A sum of squares for two coupled anharmonic coordinates

(a) A particle in two dimensions has H = −∇² + V with V = 2x⁴ + y⁴/2 − xy²/2 − x² (ħ²/2m = 1). E₀ is its lowest energy. Enclose E₀ between a sum of squares and a Gaussian.
(b) As in (a), with V = 4x⁴ + y⁴/2 − xy²/2 − x².
(c) As in (a), with V = 9x⁴ + y⁴/2 − xy²/2 − x².

Bounds are rounded outwards (lower ones down, upper ones up). Gaps and percentages come from the rounded numbers as printed.

(a) For any real vector field W, H = ΣAᵢ†Aᵢ + U with Aᵢ = ∂ᵢ + Wᵢ and U = V + div W − |W|². So E₀ ≥ min U.

W = (2x/3, 2y/3) has div W = 4/3 and |W|² = 4x²/9 + 4y²/9, so
  U = 2x⁴ + y⁴/2 − xy²/2 − 13x²/9 − 4y²/9 + 4/3
    = 2(x² − 35/72)² + (1/2)(y² − x/2 − 4/9)² + (3/8)(x − 8/27)² + 5669/7776
and E₀ ≥ 5669/7776 > 0.72.

W = (x − 1/8, 3y/4) has div W = 7/4 and |W|² = x² + 9y²/16 − x/4 + 1/64, so
  U = 2x⁴ + y⁴/2 − xy²/2 − 2x² − 9y²/16 + x/4 + 111/64
    = 2(x² − 9/16)² + (1/2)(y² − x/2 − 9/16)² + (1/8)(x − 1/8)² + 241/256
and E₀ ≥ 241/256 > 0.94.

W = (x − y²/4, 3y/4) has div W = 7/4 and |W|² = y⁴/16 − xy²/2 + x² + 9y²/16, so
  U = 2x⁴ + 7y⁴/16 − 2x² − 9y²/16 + 7/4
    = 2(x² − 1/2)² + (7/16)(y² − 9/14)² + 479/448
and E₀ ≥ 479/448 > 1.06.

Upper bound. Let ψ² be Gaussian with variances (α, β) and mean (x₀, 0), so that its kinetic energy is 1/(4α) + 1/(4β). Here ⟨V⟩ = 2x₀⁴ + 12x₀²α + 6α² + 3β²/2 − x₀β/2 − x₀² − α. With α = 1/3, β = 1/2 and x₀ = 0, E₀ ≤ (3/4 + 1/2) + (2/3 + 3/8 − 1/3) = 47/24 < 1.96.

So 1.06 ≤ E₀ ≤ 1.96, a gap of 45% of the zero-point energy (2.02). Numerically (uncertified) E₀ ≈ 1.862. On the same scale the lower bounds 0.72, 0.94 and 1.06 miss it by 57%, 46% and 40%, and the upper by 4.9%.

(b) W = (x, y) has div W = 2 and |W|² = x² + y², so
  U = 4x⁴ + y⁴/2 − xy²/2 − 2x² − y² + 2
    = 4(x² − 3/8)² + (1/2)(y² − x/2 − 1)² + (7/8)(x − 2/7)² + 97/112
and E₀ ≥ 97/112 > 0.86.

W = (3x/2, y/2) has div W = 2 and |W|² = 9x²/4 + y²/4, so
  U = 4x⁴ + y⁴/2 − xy²/2 − 13x²/4 − y²/4 + 2
    = 4(x² − 15/32)² + (1/2)(y² − x/2 − 1/4)² + (3/8)(x − 1/6)² + 829/768
and E₀ ≥ 829/768 > 1.07.

W = (7x/6 − 1/6, 5y/6) has div W = 2 and |W|² = 49x²/36 + 25y²/36 − 7x/18 + 1/36, so
  U = 4x⁴ + y⁴/2 − xy²/2 − 85x²/36 − 25y²/36 + 7x/18 + 71/36
    = 4(x² − 97/288)² + (1/2)(y² − x/2 − 25/36)² + (5/24)(x + 1/10)² + 4897/3840
and E₀ ≥ 4897/3840 > 1.27.

W = (5x/4 − y²/4, 3y/4) has div W = 2 and |W|² = y⁴/16 − 5xy²/8 + 25x²/16 + 9y²/16, so
  U = 4x⁴ + 7y⁴/16 + xy²/8 − 41x²/16 − 9y²/16 + 2
    = 4(x² − 45/128)² + (7/16)(y² + x/7 − 9/14)² + (27/112)(x + 1/6)² + 5399/4096
and E₀ ≥ 5399/4096 > 1.31.

Upper bound. Here ⟨V⟩ = 4x₀⁴ + 24x₀²α + 12α² + 3β²/2 − x₀β/2 − x₀² − α. With α = 1/4, β = 1/2 and x₀ = 0, E₀ ≤ (1 + 1/2) + (3/4 + 3/8 − 1/4) = 19/8 < 2.38.

So 1.31 ≤ E₀ ≤ 2.38, a gap of 45% of the zero-point energy (2.36). Numerically (uncertified) E₀ ≈ 2.282. On the same scale the lower bounds 0.86, 1.07, 1.27 and 1.31 miss it by 60%, 51%, 43% and 41%, and the upper by 4.2%.

(c) W = (x, y) has div W = 2 and |W|² = x² + y², so
  U = 9x⁴ + y⁴/2 − xy²/2 − 2x² − y² + 2
    = 9(x² − 1/6)² + (1/2)(y² − x/2 − 1)² + (7/8)(x − 2/7)² + 33/28
and E₀ ≥ 33/28 > 1.17.

W = (2x, y/2) has div W = 5/2 and |W|² = 4x² + y²/4, so
  U = 9x⁴ + y⁴/2 − xy²/2 − 5x² − y²/4 + 5/2
    = 9(x² − 11/36)² + (1/2)(y² − x/2 − 1/4)² + (3/8)(x − 1/6)² + 233/144
and E₀ ≥ 233/144 > 1.61.

W = (2x − 1/12, 2y/3) has div W = 8/3 and |W|² = 4x² + 4y²/9 − x/3 + 1/144, so
  U = 9x⁴ + y⁴/2 − xy²/2 − 5x² − 4y²/9 + x/3 + 383/144
    = 9(x² − 11/36)² + (1/2)(y² − x/2 − 4/9)² + (3/8)(x + 4/27)² + 3329/1944
and E₀ ≥ 3329/1944 > 1.71.

W = (2x − y²/12, 2y/3) has div W = 8/3 and |W|² = y⁴/144 − xy²/3 + 4x² + 4y²/9, so
  U = 9x⁴ + 71y⁴/144 − xy²/6 − 5x² − 4y²/9 + 8/3
    = 9(x² − 8/27)² + (71/144)(y² − 12x/71 − 32/71)² + (68/213)(x − 2/17)² + 2440/1377
and E₀ ≥ 2440/1377 > 1.77.

Upper bound. Here ⟨V⟩ = 9x₀⁴ + 54x₀²α + 27α² + 3β²/2 − x₀β/2 − x₀² − α. With α = 1/6, β = 1/2 and x₀ = 0, E₀ ≤ (3/2 + 1/2) + (3/4 + 3/8 − 1/6) = 71/24 < 2.96.

So 1.77 ≤ E₀ ≤ 2.96, a gap of 41% of the zero-point energy (2.90). Numerically (uncertified) E₀ ≈ 2.866. On the same scale the lower bounds 1.17, 1.61, 1.71 and 1.77 miss it by 58%, 43%, 40% and 38%, and the upper by 3.2%.